Six protons in the 0g9/2 shell with an attraction in J = 6 pairs alone: bounds on the lowest I = 6 level

Six protons occupy one j = 9/2 orbit, a finite basis of 10 states. In MeV,
H = −n₆,
where n_J counts the pairs of angular momentum J = 0, 2, …, 8. The lowest level thus has as many J = 6 pairs as its quantum numbers permit. Bound E, the lowest of the three levels with total spin I = 6.

After allowing for any numerical error, bounds are rounded outwards (lower ones down, upper ones up), and the certificate's collected terms down. Gaps and percentages come from the printed numbers.

⟨H⟩ depends only on the mean n_J ≥ 0, so minimizing it under any conditions that every state obeys bounds E from below. There are 6·5/2 = 15 pairs, so E ≥ 15·(−1) = −15. Written as a sum over pairs, I² fixes X = 6 n₂ + 20 n₄ + 42 n₆ + 72 n₈ at I(I + 1) + 6·4·j(j + 1) = 42 + 594 = 636. These sum rules give −14.80, at n₆ = 74/5 and n₈ = 1/5.

The square of the rank-k multipole operator (k = 2, …, 9) can't be negative. Recoupled into pairs, it is G_k = 6 + 2 Σ R_k(J) n_J ≥ 0, with R_k(J) = −10{9/2 9/2 J; 9/2 9/2 k} (a 6j symbol). The four holes form pairs too. In a channel of w = 2J + 1 states, reordering the operators counts h_J = n_J + w(1 − 2·6/10) ≥ 0 of them, so n₀ ≥ 1/5, n₂ ≥ 1, n₄ ≥ 9/5, n₆ ≥ 13/5 and n₈ ≥ 17/5. With v particles unpaired (the seniority), the quasi-spin Casimir gives n₀ = (6 − v)(6 − v)/20. The levels divide into 1 with v = 2 and 2 with v = 4, so n₀ ≤ 4/5.

Of these 14 inequalities the minimum violates seven. Each step imposes the violated one that raises the bound most. Only the closest runners-up are named, and bounds come from the unrounded minima.
1. Imposing n₈ ≥ 17/5 gives E ≥ −9.32, at n₀ = 16/7, n₆ = 326/35 and n₈ = 17/5. In its place, G₂ (which was −8.4) would give −9.51, G₆ (which was −6.6) would give −10.62 and n₄ ≥ 9/5 would give −11.68.
2. Imposing n₄ ≥ 9/5 gives E ≥ −8.46, at n₀ = 47/35, n₄ = 9/5, n₆ = 296/35 and n₈ = 17/5. In its place, n₀ ≤ 4/5 would give −9.07, G₇ (which was −4.1) would give −9.11 and G₅ (which was −2.4) would give −9.17.
3. G₂ = 6 + (66 n₀ + 43 n₂ + n₄ − 32 n₆ − 12 n₈)/33 is −23/33 there. Imposing G₂ ≥ 0 gives E ≥ −8.02, at n₀ ≈ 1.53, n₄ = 9/5, n₆ ≈ 8.02 and n₈ = 329/90. In its place, n₂ ≥ 1 would give −8.32.
4. G₇ = 6 − (43758 n₀ − 21216 n₂ + 11288 n₄ + 12597 n₆ + 927 n₈)/21879 is −2.8 there. Imposing G₇ ≥ 0 gives E ≥ −7.71, at n₀ ≈ 0.7300, n₂ ≈ 1.012, n₄ = 9/5, n₆ ≈ 7.701 and n₈ ≈ 3.757. In its place, n₂ ≥ 1 would give −7.71.
Now all 14 hold, and n₈ ≥ 17/5 is no longer tight. For a certificate, subtract the conditions with rounded multipliers, collect terms, and give all 15 pairs the lowest coefficient:
H ≥ H − 0.7436 h₄ − 0.6491 G₂ − 0.1156 G₇ − 0.01816 (X − 636)
≥ 8.3000 − 1.0670 n₀ − 1.0669 n₂ − 1.0669 n₄ − 1.0668 n₆ − 1.0666 n₈
≥ 8.3000 − 15·1.0670 ≥ −7.71.
Leaving out one group at a time, the linear program falls to −8.32 without the even-rank G_k, to −8.06 without the hole pairs and by just 0.004 (before rounding) without the odd-rank G_k, and can spare seniority.

Trial states in this sector bound E from above. The one of seniority 2, with n_J ≈ 0.80, 1.34, 3.46, 3.93, 5.47, gives E ≤ −3.92. One of greatest G₂, with n_J ≈ 0.20, 2.73, 2.72, 3.60, 5.75, gives E ≤ −3.59. The best I = 6 vector in 9 determinants (6 ms), with n_J ≈ 0.36, 1.47, 2.91, 5.66, 4.60, gives E ≤ −5.65. The best vector's excess of 2.06 MeV over −7.71 comes from the certificate's terms (multiplier times value in the unrounded state), led by 0.6491·1.57 for G₂ (49%), 0.7436·1.11 for h₄ (40%) and 0.1156·1.75 for G₇ (10%). The other 1% is rounding and smaller terms.

For O of the form a†a†a† (T1) or a†a†a (T2), the three-body terms of O†O + OO† ≥ 0 cancel, which leaves 22 matrix conditions on the n_J, of size ≤ 5. Step 4 violates nine, above all T2 at rank 7/2. That one implies 88 n₀ + 219 n₂ + 90 n₄ − 87 n₆ − 3 n₈ ≥ 0, where step 4 has −233, and this cut alone gives −6.70. With all 22, a minimum (uncertified) has n_J ≈ 0.48, 1.49, 2.31, 6.38, 4.35.
conditions | E ≥ | gap | time
sum rules | −14.80 | 693% | <1 ms
linear program | −7.71 | 156% | <1 ms
+ T1 | −7.08 | 108% | 20 ms
+ T2 | −6.39 | 56% | 40 ms
Gaps to the upper bound are shares of the 1.32 MeV of binding below −4.33, the mean energy of all states. So −6.39 ≤ E ≤ −5.65 MeV, with the lower bound from the T2 row, whose own certificate isn't printed.

Nearby spins have these numbers of levels, two lower bounds and upper bound.
I | levels | linear program | + T1, T2 | E ≤
2 | 2 | −7.37 | −6.78 | −4.83
3 | 1 | −7.15 | −6.14 | −5.23
4 | 3 | −7.76 | −6.65 | −6.13
5 | 1 | −7.29 | −6.12 | −4.43
6 | 3 | −7.71 | −6.39 | −5.65
7 | 1 | −6.99 | −5.87 | −4.00
8 | 2 | −7.09 | −5.91 | −5.26
9 | 1 | −6.59 | −5.52 | −4.72
A further trial vector, of unrestricted spin, puts the ground state at or below −6.81. Run on all 11 possible spins, listed or not, the linear program leaves I ≤ 8 for it, the least bound among the rest being −6.59 at I = 9. Adding T1 and T2 proves that I = 0, the least bound among the rest being −6.78 at I = 2.